Ising model on the hcp lattice: how to share the energy among clusters

The infinite hcp lattice consists of the integer points (x, y, z) with x − y ≡ 0 mod 3 for even z and x − y ≡ 1 mod 3 for odd z, with metric R² = x² + xy + y² + 2z². Each site has a spin σ = ±1, and H = Σ J σᵢσⱼ − Σ h σᵢ, counting each pair once, with couplings labelled by symmetry class.

class | R² | example | pairs per site
1 | 3 | (0,0,0) to (1,1,0), Δz = 0 | 3
1′ | 3 | (0,0,0) to (1,0,1), Δz = ±1 | 3
2 | 6 | (0,0,0) to (0,2,1) | 3
4′ | 9 | (0,0,0) to (3,0,0), Δz = 0 | 3

Bound the ground-state energy per site, E₀, for (J₁, J₁′, J₂, J₄′, h) = (3, 1, −1, −1, 2), (5, 3, 3, 1, 11) and (4, −1, −2, 2, 5).

With spatial averages M = ⟨σ⟩ and C = ⟨σᵢσⱼ⟩, the energy per site is E = 3J₁C₁ + 3J₁′C₁′ + 3J₂C₂ + 3J₄′C₄′ − hM. If a cluster's energy ε averages to E over its symmetry images, then E₀ ≥ min ε. Equal shares divide each coefficient by the number of such terms in the cluster. Optimized shares, from a linear program, move weight between terms that are congruent under the lattice's symmetries. Consistent marginals also allow differences of congruent products that are not in H, which average to zero too. Every bound is checked exactly on all states. The clusters need not be nested, and a site's letter also stands for its value.

sites | cluster | terms in M, C₁, C₁′, C₂, C₄′ | states up to symmetry
8 | a (1,0,−1), b (1,−2,0), c (2,−1,0), d (0,0,0), e (3,0,0), f (1,1,0), g (−1,2,0), k (1,0,1) | 8, 9, 6, 6, 3 | 60
10 | a (2,−1,0), b (0,0,0), c (3,0,0), d (1,1,0), e (−1,2,0), f (2,2,0), g (0,3,0), k (1,0,1), l (2,1,1), m (0,2,1) | 10, 15, 9, 6, 6 | 208
13 | a (1,0,−1), b (2,1,−1), c (0,2,−1), d (2,−1,0), e (0,0,0), f (3,0,0), g (1,1,0), k (−1,2,0), l (2,2,0), m (0,3,0), o (1,0,1), p (2,1,1), r (0,2,1) | 13, 18, 18, 12, 6 | 872

For (3, 1, −1, −1, 2), take σ = −1 only where y ≡ 0 mod 3 (6-site cell). Its moments (M, C₁, C₁′, C₂, C₄′) are (1/3, −1/3, 1/9, 1/9, 1), so E₀ ≤ −20/3. The table gives a lowest state of each cluster under equal shares, and its lower bounds. Gaps, in brackets, are relative to the ordering energy (a uniformly random configuration’s energy minus this one’s), 20/3. Consistent marginals gain nothing over optimized shares on these clusters.

sites | lowest state | equal | optimized
8 | +++−+−++ | −7 (5.0%) | −20/3
10 | +−−+++−+−− | −113/15 (13%) | −20/3
13 | ++−+−−−++−++− | −292/39 (12%) | −20/3

So E₀ = −20/3. On 8 sites equal shares pick +++−+−++, which, averaged over the cluster's symmetries, gives ⟨c⟩ = −1/3 but ⟨a⟩ = 1, although these are congruent.

For (5, 3, 3, 1, 11), take σ = −1 only where x + y + z ≡ 0 mod 2 (4-site cell). Its moments are (0, −1/3, 1/3, −1, −1/3), so E₀ ≤ −12. Gaps, in brackets, are relative to the ordering energy, 12. Consistent marginals gain nothing over optimized shares on these clusters.

sites | lowest state | equal | optimized
8 | −++++−+− | −145/12 (0.69%) | −12
10 | ++−+−+++−− | −61/5 (1.7%) | −12
13 | ++−−+−+−+−++− | −167/13 (7.1%) | −12

So E₀ = −12. On 8 sites equal shares pick −++++−+−, which gives ⟨cd⟩ = −1/3 but ⟨bc⟩ = 1/3.

For (4, −1, −2, 2, 5), take σ = −1 only where x + y ≡ 0 mod 2 (4-site cell, B19 order). Its moments are (0, −1/3, −1/3, 1, −1/3), so E₀ ≤ −11. Gaps, in brackets, are relative to the ordering energy, 11. Consistent marginals gain nothing over optimized shares on these clusters.

sites | lowest state | equal | optimized
8 | ++−−+−++ | −57/4 (30%) | −11
10 | ++−−−++−++ | −12 (9.1%) | −11
13 | ++−+−+−+−+++− | −158/13 (10%) | −11

So E₀ = −11.

The linear programs for the two largest clusters took 0.09 s on 10 sites and 0.3 s on 13 sites.